Three different atoms in a one-dimensional trap

Atoms A, B and C of masses 3, 2 and 4 move on a continuous line, each in a harmonic trap with ħ = ω = 1. Pairs repel by gδ(x − x′), with g(AB) = 0.5, g(AC) = 5 and g(BC) = 5. E is the second level of odd parity of the internal motion, without the centre of mass's ½.

Bounds are rounded outwards (lower ones down, upper ones up). Gaps come from the printed numbers.

In mass-scaled coordinates this is a plane oscillator, where a pair of reduced mass μ makes a δ line of strength γ = g√μ: 0.5√(6/5) = 0.54772 for AB, 5√(12/7) = 6.5465 for AC and 5√(4/3) = 5.7735 for BC. Each ordering fills a wedge of angle φ, with cos²φ = (6/5) × (12/7)/3² = 8/35 (61.439°) for BAC, cos²φ = (6/5) × (4/3)/2² = 2/5 (50.768°) for ABC and cos²φ = (12/7) × (4/3)/4² = 1/7 (67.792°) for ACB. Free levels are 2, 2, 4, 4, 4, 4, 6, 6, …, and hard cores on all three pairs give 1 + 180°/61.439° in BAC, so 2 ≤ E ≤ 3.930.

In the free states with (1, 0) and (0, 1) quanta along and across AB, √π V = 0.54772 × [[1, 0], [0, 0]] + 6.5465 × [[8/35, 0.4199], [0.4199, 27/35]] + 5.7735 × [[2/5, −0.4899], [−0.4899, 3/5]] ≈ [[4.353, −0.080], [−0.080, 8.514]], with eigenvalues 4.351 and 8.516, so first order estimates 2 + 8.516/√π = 6.805, beyond even the hard-core value.

Weinstein weakens each line by letting it act on only n Hermite modes. With G their free resolvent, each negative eigenvalue of 1/γ + G(ε) is a level lifted above ε. Take ε = 3.28 and the mode x exp(−x²/2), which leaves 1.78 for the motion across. On one line G = Γ(−0.64)/2Γ(−0.14) = 0.24517. Between lines whose directions differ by θ, √π G = Σⱼ C(2j, j) 4⁻ʲ cos²ʲ⁻¹θ (cos²θ − 2j sin²θ)/(2j + 2 − ε):
AB and AC, θ = 61.439°: √(8/35) × [−1/1.28 − (23/35)/0.72 − (12/49)/2.72 − (88/1225)/4.72 − 0.0194/6.72 + …], so the whole series gives G = −0.48628
AB and BC, θ = 50.768°: √(2/5) × [−1/1.28 − (2/5)/0.72 − (3/10)/2.72 − (4/25)/4.72 − (77/1000)/6.72 + …], so G = −0.53482
AC and BC, θ = 180° − 67.792°: −√(1/7) × [−1/1.28 − (11/14)/0.72 − (69/392)/2.72 − (25/784)/4.72 − 0.00535/6.72 + …], so G = 0.41474.
On AB, AC and BC, 1/γ + G = [[1.82574 + 0.24517, −0.48628, −0.53482], [−0.48628, 0.15275 + 0.24517, 0.41474], [−0.53482, 0.41474, 0.17321 + 0.24517]], with eigenvalues −0.0072, 0.493 and 2.40. Of two free levels under 3.28, one can stay, so E ≥ 3.28. At 3.33, [[2.119, −0.497, −0.540], [−0.497, 0.446, 0.426], [−0.540, 0.426, 0.467]] lifts zero of two, too few.

Rayleigh–Ritz with polynomials in each wedge's polar coordinates gives upper bounds. Gaps are relative to the shift from 2, about 1.37.
n | trial functions | lower | upper | gap | time
1 | hard cores | 3.28 | 3.93 | 47% | 0.11 s
2 | 18 | 3.362 | 3.387 | 1.8% | 0.13 s
4 | 60 | 3.36727 | 3.36783 | 0.041% | 0.14 s
8 | 126 | 3.367735 | 3.367806 | 0.0052% | 0.20 s
16 | 270 | 3.367794 | 3.367805 | 0.00080% | 0.39 s
32 | 432 | 3.3678033 | 3.3678050 | 0.00012% | 1.1 s
So 3.3678033 ≤ E ≤ 3.3678050. Eight modes give 3.366 without AB (whose trial ⟨V⟩ is 0.001), 3.017 without AC (whose trial ⟨V⟩ is 0.131) and 2.986 without BC (whose trial ⟨V⟩ is 0.152).

The same methods enclose the other low levels of this symmetry.
level | free | bounds (lower at n = 8) | all cores hard
lowest | 2 | [2.816068, 2.816130] | 1 + 180°/67.792° ≈ 3.655 in ACB
third | 4 | [4.124014, 4.124021] | 1 + 180°/50.768° ≈ 4.546 in ABC
fourth | 4 | [4.75753, 4.75774] | 3 + 180°/67.792° ≈ 5.655 in ACB
fifth | 4 | [5.30942, 5.30973] | 3 + 180°/61.439° ≈ 5.930 in BAC
sixth | 4 | [5.659955, 5.659958] | 1 + 360°/67.792° ≈ 6.310 in ACB

Scaling all couplings:
g(AB), g(AC), g(BC) | lower at n = 16 | upper
0.05, 0.5, 0.5 | 2.4009621 | 2.4009627
0.25, 2.5, 2.5 | 3.1134132 | 3.1134204
1, 10, 10 | 3.514108 | 3.514120
5, 50, 50 | 3.717828 | 3.717840